9 repelling beads joined by 15 springs

Classical beads a to i move in three dimensions. Each of the springs ab, ae, af, ai, bc, bg, cd, cg, de, dh, di, ef, fg, gh, hi has the energy r²/2, and each of the 36 pairs of beads adds 1/r, r being their distance. Springs can cross. Enclose the lowest energy E₀.

Bounds are rounded outwards (lower ones down, upper ones up), the best c down, and energies in other dimensions up. Unless stated otherwise, gaps come from the printed bounds, and shares of the gap are rounded so that they add up.

For any w > 0, 1/r ≥ m(w) − wr²/2 with m = (3/2)w^(1/3), and equality at w = 1/r³. Giving each pair a weight w leaves Σ m(w) plus a quadratic form in the positions, with the matrix Ω = L − L(w), where L is the springs' graph Laplacian and L(w) that of the weights. So Ω ⪰ 0 proves E₀ ≥ Σ m(w).

Equal weights. The degrees are 4, 3, 3, 4, 3, 3, 4, 3, 3, and det(λ − L) = λ(λ − 3)²(λ − 4)(λ − 6)(λ² − 7λ + 9)². Its lowest nonzero root, 1.6972, must cover the eigenvalue 9w of L(w), so w = 0.1885 (rounded down) and E₀ ≥ 30.96.

Paths. There are 15, 21 pairs at graph distances D = 1, 2. Try w = c/D³. By Cauchy–Schwarz a pair's r² is at most D times the sum of r² along a shortest path, so it loads each spring there by c/D², shared equally among such paths. The loads, divided by c, are
ab ai cd de fg gh: 1 + 4/4 = 2
ae af bc bg cg dh di ef hi: 1 + 2/4 = 1.5
Loads up to 1 keep Ω ⪰ 0, so c ≈ 0.5000. The unrounded c gives m ≈ 1.19055, 0.59528 and E₀ ≥ 30.35. Testing Ω directly allows c = 0.6502, for 33.13.

Free weights. E is convex in the Gram matrix of the beads, so its minimum in 8 dimensions is easy to find, and its unrounded distances give the best w, here rounded down.
pairs | D | r | w | m | r in 3D
ab ai cd de fg gh | 1 | 1.391 | 0.371 | 1.0778 | 1.33–1.63
ae af bg cg dh di | 1 | 1.130 | 0.693 | 1.3274 | 0.90–1.19
bc ef hi | 1 | 1.148 | 0.66 | 1.3060 | 1.08–1.30
ac ah bd df eg gi | 2 | 1.942 | 0.136 | 0.7714 | 1.76–2.14
ad ag dg | 2 | 1.613 | 0.238 | 0.9296 | 1.48–1.67
be bh cf ci eh fi | 2 | 2.093 | 0.109 | 0.7165 | 1.82–2.31
bf ch ei | 2 | 1.692 | 0.206 | 0.8859 | 1.35–1.77
bi ce fh | 2 | 2.139 | 0.102 | 0.7008 | 2.12–2.47
Ω has the diagonal 1.124, 0.614, 0.614, 1.124, 0.614, 0.614, 1.124, 0.614, 0.614, and exact elimination finds only the positive pivots 1.12, 0.262, 0.332, 0.346, 0.01, 0.008, 0.006, 0.006. So E₀ ≥ 34.82. Weights of 14 digits (<0.01 s) give 34.84, and with the best of 150 descents in 3D,
34.84 ≤ E₀ ≤ 35.33.

Relative to the upper bound, the gap is 12% with equal weights, 14% with paths, 6.2% with the best c and 1.4% with free weights. The relaxed optimum spans 4 dimensions (numerically), with Σx² = 4.28, 4.28, 1.40, 1.40 along its principal axes. The trial has Σx² = 5.33, 4.63, 1.83. Of the gap, from unrounded values, 28.3% is the quadratic form Ω, and the tangents lose 71.7%, led by the rows of ae (27.4%), ab (10.5%) and bf (9.3%). The best energies found in 1D (45.79) and in 2D (36.36) obey the same bound.